Where are the electrons of Ni²⁴⁺?

Ni²⁴⁺ (beryllium-like nickel) has 4 electrons and a fixed nucleus, with H = Σᵢ(−½∇ᵢ² − 28/rᵢ) + W (continuum, nonrelativistic, atomic units), where W sums 1/rᵢⱼ over 6 pairs. Let n count the electrons within R of the nucleus. Bound ⟨n⟩ in an exact ground state, of energy E, for R = 0.11 and 0.22 bohr.

Bounds are rounded outwards (lower ones down, upper ones up). The gap and percentages come from the printed numbers.

The Hartree–Fock determinant 1s² 2s² ¹S gives E ≤ −936.8. So for any number t, a lower bound L on H + tn gives, in the ground state, t⟨n⟩ ≥ L − E ≥ L + 936.8. Smearing the 4 electrons to Gaussians of width s lowers their repulsion, and their difference from a screening charge (charges q shaped like exp(−r²/a²)) has a positive Coulomb energy. Dropping that square gives Onsager's inequality W ≥ Σᵢu(rᵢ) − D, with u(r) = maxₛ[Σq erf(r/√(a² + s²))/r − 1/(√(2π)s)] and D = ΣΣqq′/√(π(a² + a′²)). That leaves independent electrons, whose lowest levels we add up. At t = 0, (q, a) = (1.83, 0.062), (2.11, 0.22) gives D ≤ 48.69 (the unrounded sum of self-energies near 21.5, 8.07 and a cross term near 19.1). At a few radii, with one term for each Gaussian and the smeared electron's self-energy last, adding the terms as rounded:

r | best s | u(r) | screened charge 28 − ru
0.05 | 0.052 | 22.6 + 10.4 − 7.7 = 25.3 | 26.7
0.1 | 0.075 | 15.6 + 9.6 − 5.3 = 19.9 | 26.0
0.2 | 0.13 | 8.7 + 7.7 − 3.1 = 13.3 | 25.3
0.5 | 0.31 | 3.57 + 3.95 − 1.29 = 6.23 | 24.9

Lower bounds on the filled levels of −½∇² − 28/r + u are 1s² −367.21, 2s² −84.49, so E ≥ −903.40 − 48.69 ≥ −952.1. That gap, 15.3 or 1.6% of the upper bound's size, gets divided by t, so t can't be small, while a large t distorts the atom.

The term tn is a barrier of radius R for t > 0, which bounds the count from below, and a well for t < 0, which bounds it from above. The screening is refitted each time. The table has the best t of a round series, and, if that gives information, a smaller and a larger one.

R | t | L | count
0.11 | 70 | −812.6 | ≥ 1.77
0.11 | 150 | −658.4 | ≥ 1.85
0.11 | 300 | −410.3 | ≥ 1.75
0.11 | −30 | −1017.0 | ≤ 2.68
0.11 | −70 | −1113.8 | ≤ 2.53
0.11 | −150 | −1328.7 | ≤ 2.62
0.22 | 20 | −893.3 | ≥ 2.17
0.22 | 50 | −812.7 | ≥ 2.48
0.22 | 100 | −694.5 | ≥ 2.42
0.22 | −30 | −1053.5 | ≤ 3.89
0.22 | −70 | −1200.8 | ≤ 3.78
0.22 | −150 | −1506.4 | ≤ 3.80

For the barrier of height 150 and radius 0.11, (q, a) = (1.76, 0.067), (2.17, 0.24) gives D ≤ 43.57 and, per electron, the lower bounds 1s² −231.99, 2s² −75.38, so H + tn ≥ −614.74 − 43.57 ≥ −658.4. Hence ⟨n⟩ ≥ (−658.4 + 936.8)/150 ≥ 1.85.

For the well of depth 70 and radius 0.11, (q, a) = (1.93, 0.06), (2.02, 0.16) gives D ≤ 60.69 and, per electron, the lower bounds 1s² −429.30, 2p² −97.22, so H + tn ≥ −1053.04 − 60.69 ≥ −1113.8. Hence ⟨n⟩ ≤ (−1113.8 + 936.8)/(−70) ≤ 2.53. Keeping the screening of t = 0 would give only 2.55.

Taking the best rows, and that the count lies between 0 and 4:

R | subshells with ⟨r⟩ < R | determinant's count | certified count | enclosed charge 28 − ⟨n⟩
0.11 | 1s | 2.01 | 1.85 to 2.53 | 25.47 to 26.15
0.22 | 1s | 3.02 | 2.48 to 3.78 | 24.22 to 25.52

The intervals span 34% and 43% of the determinant's counts. On average at most 1.52 electrons lie beyond 0.22 bohr, and at least 0.22 do.